Rotating before bounding: the transverse-field Ising model on a triangle with a tail

Each site has a spin ½ with Pauli matrices X, Y, Z, and a string is a product of these. Enclose the lowest eigenvalue E₀ of
  (a) H = −3Z₁Z₂ − 3Z₁Z₃ − 3Z₂Z₃ − 3Z₃Z₄ − 3X₁ − 3X₂ − 5X₃ − 3X₄
  (b) H = −3Z₁Z₂ − 3Z₁Z₃ − 3Z₂Z₃ − 2Z₃Z₄ − 4X₁ − 4X₂ − 4X₃ − X₄

Bounds, including intermediate ones, are rounded outwards (lower ones down, upper ones up). Percentages come from the rounded numbers as printed.

(a) A sum Σ aP of mutually anticommuting strings squares to Σ a², so it is at least −√(Σ a²). Splitting the terms into such groups,
  −3X₁ − 3Z₁Z₂ ≥ −√(9 + 9) = −3√2
  −3X₂ − 3Z₂Z₃ ≥ −√(9 + 9) = −3√2
  −5X₃ − 3Z₁Z₃ ≥ −√(25 + 9) = −√34
  −3X₄ − 3Z₃Z₄ ≥ −√(9 + 9) = −3√2
and E₀ ≥ −9√2 − √34 ≥ −18.5589.

A unitary U = exp(iθG/2) keeps the spectrum but changes this bound, so G and θ can be chosen to improve it. A string P that anticommutes with G becomes U†PU = cP + i·sPG, where c = cos θ and s = sin θ. G = Z₁Y₃ with c = 0.6, s = −0.8 sends
  −3Z₁Z₃ → −1.8Z₁Z₃ + 2.4X₃, −3Z₂Z₃ → −1.8Z₂Z₃ + 2.4Z₁Z₂X₃, −3Z₃Z₄ → −1.8Z₃Z₄ + 2.4Z₁X₃Z₄, −3X₁ → −1.8X₁ + 2.4Y₁Y₃, −5X₃ → −3X₃ − 4Z₁Z₃
and gives H′ = −3Z₁Z₂ − 5.8Z₁Z₃ − 0.6X₃ − 1.8Z₂Z₃ + 2.4Z₁Z₂X₃ − 1.8Z₃Z₄ + 2.4Z₁X₃Z₄ − 1.8X₁ + 2.4Y₁Y₃ − 3X₂ − 3X₄.

Grouping again,
  −1.8X₁ + 2.4Z₁Z₂X₃ − 5.8Z₁Z₃ ≥ −6.53
  −3X₂ − 3Z₁Z₂ ≥ −4.243
  −0.6X₃ − 1.8Z₂Z₃ + 2.4Y₁Y₃ ≥ −3.06
  −3X₄ + 2.4Z₁X₃Z₄ − 1.8Z₃Z₄ ≥ −4.243
so E₀ ≥ −18.076.

For an upper bound, use the original H and start from the state with X₁ = X₂ = X₃ = X₄ = 1. Apply U in turn for
  G = Z₁Y₂, c₁ = 15/17, s₁ = 8/17
  G = Z₂Y₃, c₂ = 15/17, s₂ = 8/17
  G = Z₃Y₄, c₃ = 12/13, s₃ = 5/13
  G = Y₁Z₃, c₄ = 12/13, s₄ = 5/13
Only products of the fixed strings have nonzero means in the starting state, so ⟨Z₁Z₂⟩ = s₁c₄ + c₁s₂s₄ = 2232/3757, ⟨Z₁Z₃⟩ = s₁s₂c₄ + c₁s₄ = 2043/3757, ⟨Z₂Z₃⟩ = s₂ = 8/17, ⟨Z₃Z₄⟩ = s₃ = 5/13, ⟨X₁⟩ = c₁c₄ − s₁s₂s₄ = 2740/3757, ⟨X₂⟩ = c₁c₂ = 225/289, ⟨X₃⟩ = c₂c₃c₄ = 2160/2873, ⟨X₄⟩ = c₃ = 12/13. This gives ⟨H⟩ = −3·(2232/3757) − 3·(2043/3757) − 3·(8/17) − 3·(5/13) − 3·(2740/3757) − 3·(225/289) − 5·(2160/2873) − 3·(12/13) ≤ −17.0311.

Hence −18.076 ≤ E₀ ≤ −17.0311, a gap of 6.1% of the trial energy's depth below the spectrum's mean (at 0). Numerically (uncertified) E₀ ≈ −17.2070, so the lower bound has 83% of the slack.

(b) Grouping the terms,
  −4X₁ − 3Z₁Z₂ ≥ −√(16 + 9) = −5
  −4X₂ − 3Z₂Z₃ ≥ −√(16 + 9) = −5
  −4X₃ − 3Z₁Z₃ ≥ −√(16 + 9) = −5
  −X₄ − 2Z₃Z₄ ≥ −√(1 + 4) = −√5
and E₀ ≥ −15 − √5 ≥ −17.2361.

G = Y₃Z₄ with c = 0.96, s = 0.28 sends
  −3Z₁Z₃ → −2.88Z₁Z₃ − 0.84Z₁X₃Z₄, −3Z₂Z₃ → −2.88Z₂Z₃ − 0.84Z₂X₃Z₄, −2Z₃Z₄ → −1.92Z₃Z₄ − 0.56X₃, −4X₃ → −3.84X₃ + 1.12Z₃Z₄, −X₄ → −0.96X₄ − 0.28Y₃Y₄
and gives H′ = −3Z₁Z₂ − 2.88Z₁Z₃ − 0.84Z₁X₃Z₄ − 2.88Z₂Z₃ − 0.84Z₂X₃Z₄ − 0.8Z₃Z₄ − 4.4X₃ − 4X₁ − 4X₂ − 0.96X₄ − 0.28Y₃Y₄.
G = Y₁Z₂ with c = 0.6, s = −0.8 sends
  −3Z₁Z₂ → −1.8Z₁Z₂ + 2.4X₁, −2.88Z₁Z₃ → −1.728Z₁Z₃ + 2.304X₁Z₂Z₃, −0.84Z₁X₃Z₄ → −0.504Z₁X₃Z₄ + 0.672X₁Z₂X₃Z₄, −4X₁ → −2.4X₁ − 3.2Z₁Z₂, −4X₂ → −2.4X₂ + 3.2Y₁Y₂
and gives H″ = −5Z₁Z₂ − 1.728Z₁Z₃ + 2.304X₁Z₂Z₃ − 0.504Z₁X₃Z₄ + 0.672X₁Z₂X₃Z₄ − 2.88Z₂Z₃ − 0.84Z₂X₃Z₄ − 0.8Z₃Z₄ − 4.4X₃ − 2.4X₂ + 3.2Y₁Y₂ − 0.96X₄ − 0.28Y₃Y₄.

Grouping again,
  −2.4X₂ − 5Z₁Z₂ + 2.304X₁Z₂Z₃ + 0.672X₁Z₂X₃Z₄ ≥ −6.044
  3.2Y₁Y₂ − 1.728Z₁Z₃ − 0.84Z₂X₃Z₄ ≥ −3.733
  −4.4X₃ − 2.88Z₂Z₃ − 0.28Y₃Y₄ ≥ −5.267
  −0.96X₄ − 0.504Z₁X₃Z₄ − 0.8Z₃Z₄ ≥ −1.348
so E₀ ≥ −16.392.

For an upper bound, use the original H and start from the state with X₁ = X₂ = X₃ = X₄ = 1. Apply U in turn for
  G = Y₂Z₃, c₁ = 12/13, s₁ = 5/13
  G = Y₁Z₃, c₂ = 15/17, s₂ = 8/17
  G = Z₁Y₂, c₃ = 12/13, s₃ = 5/13
  G = Z₃Y₄, c₄ = 12/13, s₄ = 5/13
Then ⟨Z₁Z₂⟩ = s₁s₂c₃ + c₁s₃ = 1500/2873, ⟨Z₁Z₃⟩ = s₂ = 8/17, ⟨Z₂Z₃⟩ = s₁c₃ + c₁s₂s₃ = 1500/2873, ⟨Z₃Z₄⟩ = s₄ = 5/13, ⟨X₁⟩ = c₂c₃ = 180/221, ⟨X₂⟩ = c₁c₃ − s₁s₂s₃ = 2248/2873, ⟨X₃⟩ = c₁c₂c₄ = 2160/2873, ⟨X₄⟩ = c₄ = 12/13. This gives ⟨H⟩ = −3·(1500/2873) − 3·(8/17) − 3·(1500/2873) − 2·(5/13) − 4·(180/221) − 4·(2248/2873) − 4·(2160/2873) − 12/13 ≤ −15.6317.

Hence −16.392 ≤ E₀ ≤ −15.6317, a gap of 4.9% of the trial energy's depth below the spectrum's mean (at 0). Numerically E₀ ≈ −15.7779, so the lower bound has 81% of the slack.